Weighted clusters for the spin-1/2 J–Q model on the columnar dimer square lattice, J = (0.2, 1, 0.6), Q = 1

Spins 1/2 sit on the infinite columnar dimer square lattice. Its 2D cell has two sites (A1, A2), and A2(−1,0) is A2 shifted by (−1,0) cells. Each cell's four bonds form three symmetry classes:
class 1, J₁ = 0.2: A1–A2 (making dimers)
class 2, J₂ = 1: A1–A2(−1,0) (making dimers)
class 3, J₃ = 0.6: A1–A1(0,1), A2–A2(0,1) (making chains)
H = Σ J Sᵢ·Sⱼ − Q Σ R counts each bond once, with Q = 1 and ħ = 1. Each cell has a term R on the ring A1–A1(0,1)–A2(0,1)–A2. On a ring 1–2–3–4, R = Π₁₂Π₃₄ + Π₁₄Π₂₃, with the singlet projector Πᵢⱼ = 1/4 − Sᵢ·Sⱼ. Bound the ground-state energy per site, e.

Bounds are rounded outwards (lower ones down, upper ones up). Unless stated otherwise, gaps and percentages come from the printed numbers.

Let c₁, c₂, c₃ be the means of ⟨S·S⟩ over each class and r that of ⟨R⟩ over the rings. Then e = 0.1 c₁ + 0.5 c₂ + 0.6 c₃ − 0.5 r. One bond has S·S = −3/4, 1/4 at total spin 0, 1, with levels −0.15, 0.05 in class 1; −0.75, 0.25 in class 2; −0.45, 0.15 in class 3. R lies between 0 and 3/2. Term by term, e ≥ −(1/2) × 0.15 − (1/2) × 0.75 − 0.45 − (1/2) × 1.5 = −1.6500.

Any state bounds e from above. These repeat a unit along the given cell vectors, perhaps with commuting or disjoint gates on top, so that interval arithmetic can evaluate them on the infinite lattice.
optimized unit | repeated by | e ≤
four unentangled spins | (1,0) (0,2) | −0.55 + 10⁻⁶
one 16-site cluster | (2,0) (0,4) | −0.7391
one 16-site cluster joined by three 4-site gates | (2,0) (0,4) | −0.8316

For Anderson's cluster bound, spread one cell's total couplings, 0.2 for c₁, 1 for c₂, 1.2 for c₃ and −1 for r, over the matching terms in a cluster, to make an operator W. Averaged over its symmetry copies, ⟨W⟩ = 2e in the ground state, so e ≥ λ/2 for its lowest eigenvalue λ. The weights can be tuned, and other terms added with weights that cancel over equivalent places, since neither changes that average. These are five of 38 clusters tried with tuned weights, each the best trade-off of bound and simplicity in its size range, except III, picked as a weaker contrast:
I, A1 with its four neighbours and two further sites: A1, A2(−1,0), A2, A1(0,1), A1(0,−1), A2(0,1), A2(0,−1)
II, a class-3 bond with its six neighbours and two further sites: A1, A1(0,1), A2(−1,0), A2(−1,1), A2, A2(0,1), A1(0,−1), A1(0,2), A2(0,−1), A2(0,2)
III, a class-1 bond with its six neighbours and four further sites: A1, A2, A1(1,0), A2(−1,0), A1(0,1), A1(0,−1), A2(0,1), A2(0,−1), A1(1,1), A1(1,−1), A2(−1,1), A2(−1,−1)
IV, A1 with its four neighbours and eight further sites: A1, A2(−1,0), A2, A1(0,1), A1(0,−1), A2(−1,1), A2(−1,−1), A2(0,1), A2(0,−1), A1(0,2), A1(0,−2), A2(0,2), A2(0,−2)
V, a class-2 bond with its six neighbours and eight further sites: A1, A2(−1,0), A2, A1(−1,0), A1(0,1), A1(0,−1), A2(−1,1), A2(−1,−1), A2(0,1), A2(0,−1), A1(−1,1), A1(−1,−1), A1(0,2), A1(0,−2), A2(−1,2), A2(−1,−2)

The table has certified lower bounds on e, with the number of free weights in brackets. The gap is from a row's best bound to the best trial state's energy, relative to 0.7691, that state's depth below the infinite-temperature energy −0.0625.
cluster | sites | bonds by class | equal weights | tuned weights | added pair terms | added four-site terms | gap | seconds
I | 7 | 3+1+4 | −0.9957 | −0.9262 (2) | −0.9262 (4) | −0.9262 (12) | 12% | <0.1
II | 10 | 4+2+7 | −1.0030 | −0.9106 (6) | −0.9042 (13) | −0.9030 (99) | 9.3% | 2
III | 12 | 3+6+8 | −1.0009 | −0.9197 (3) | −0.9010 (8) | −0.8981 (64) | 8.6% | 4
IV | 13 | 5+3+10 | −0.9672 | −0.8997 (8) | −0.8887 (27) | not run | 7.4% | 2
V | 16 | 6+5+12 | −1.0191 | −0.8906 (5) | −0.8845 (17) | not run | 6.9% | 22
On V, tuned weights close 69% of the gap from −1.0191 and added pair terms 3.3%.

Number the sites of V from 1 to 16. Each row's terms share its weight evenly.
for | terms | equal weight | mean in a ground state of that W | tuned weight
c₁ | 1–3, 2–4 | 1/15 | −0.521 | 0.09
c₁ | 5–9, 6–10, 7–11, 8–12 | 2/15 | −0.601 | 0.11
c₂ | 1–2 | 0.2 | −0.102 | 0.55
c₂ | 5–7, 6–8 | 0.4 | −0.160 | 0.5
c₂ | 13–15, 14–16 | 0.4 | −0.729 | −0.05
c₃ | 1–5, 1–6, 2–7, 2–8 | 0.4 | −0.308 | 1.15
c₃ | 3–9, 3–10, 4–11, 4–12 | 0.4 | −0.321 | −0.63
c₃ | 5–13, 6–14, 7–15, 8–16 | 0.4 | −0.099 | 0.68
r | 1–5–9–3, 4–11–7–2, 6–1–3–10, 12–4–2–8 | −1 | 1.256 | −1
Equal weights let c₂ be −0.729 on 13–15 but −0.102 on the equivalent 1–2. Tuning gives these two terms the weights −0.025 and 0.55, and both means become −0.207 in a mixture of the tuned W's lowest states. For total Sᶻ = 0, 1, 2, 3, 4, W's lowest levels are −1.7813, −1.7777, −1.7735, −1.5890, −1.4201, and no other sector goes below the least of them. With these rounded weights, interval Cholesky factorization proves W ≥ −1.7813, so e ≥ −0.8907. The table's −0.8906 comes from a separate certificate, with the weights tuned to seven decimals.

That optimum still tells apart operators that the lattice makes equivalent. Added terms equalize the sets (a), (b) and (c) in turn, each the best of up to four tried, using five of the twelve further free weights.
set | added terms | mean just before its turn | weight
(a) | S·S on 1–11, 1–12, 2–9, 2–10 | −0.105 | 0.078
(a) | S·S on 3–7, 3–8, 4–5, 4–6 | −0.117 | 0.047
(a) | S·S on 9–15, 10–16, 11–13, 12–14 | −0.188 | −0.125
(b) | S·S on 1–9, 1–10, 2–11, 2–12 | 0.188 | −0.81
(b) | S·S on 3–5, 3–6, 4–7, 4–8 | 0.195 | 0.667
(b) | S·S on 9–13, 10–14, 11–15, 12–16 | 0.201 | 0.143
(c) | S·S on 3–15, 3–16, 4–13, 4–14 | 0.095 | −0.134
(c) | S·S on 5–12, 6–11, 7–10, 8–9 | 0.119 | 0.134
The nine earlier weights are now 0.519, −0.319, 0.691, 0.316, −0.007, 1.504, −0.848, 0.544, −1. With this rounding, W ≥ −1.7706, so e ≥ −0.8853, a gain of 0.0054. With unrounded weights, the three steps bring 54%, 28% and 18% of the gain. The table's −0.8845 comes from a separate certificate, with all 17 free weights tuned to seven decimals.

The best lower bound is the table's entry for V with added pair terms, whose certificate isn't printed. So −0.8845 ≤ e ≤ −0.8316, which is 0.2816 to 0.3345 below the unentangled state's −0.55. Diagonalizing 20 sites with periods (2,−2) (1,4) gives an uncertified −0.8698.
uncertified mean | optimum of cluster V | best trial state | difference × coefficient in e
c₁ | −0.5411 | −0.5891 | −0.0048
c₂ | −0.1933 | −0.0731 | 0.0601
c₃ | −0.2736 | −0.2362 | 0.0224
r | 1.1391 | 1.1888 | −0.0249
The last column adds up to 0.0528, which differs from cluster V's gap of 0.0529 owing to rounding.

Retuning cluster IV, without added terms, at other values of Q gives these bounds, beside its uncertified means:
Q | e ≥ | c₁ | c₂ | c₃ | r
0.25 | −0.5469 | −0.29 | −0.46 | −0.33 | 0.72
0.5 | −0.6484 | −0.39 | −0.37 | −0.34 | 0.89
0.75 | −0.7679 | −0.46 | −0.30 | −0.32 | 1.01
1.25 | −1.0423 | −0.57 | −0.19 | −0.26 | 1.17
1.5 | −1.1919 | −0.60 | −0.15 | −0.24 | 1.22
2 | −1.5021 | −0.64 | −0.11 | −0.21 | 1.26
Used as a trial state at another Q, the original ground state has energy e + (−0.5 r)(Q − 1), which can't be below that row's bound. Since e ≤ −0.8316, Q = 2 gives r ≤ (−1.5021 + 0.8316)/(−0.5) ≤ 1.341 and Q = 0.25 gives r ≥ (−0.5469 + 0.8316)/0.375 ≥ 0.759.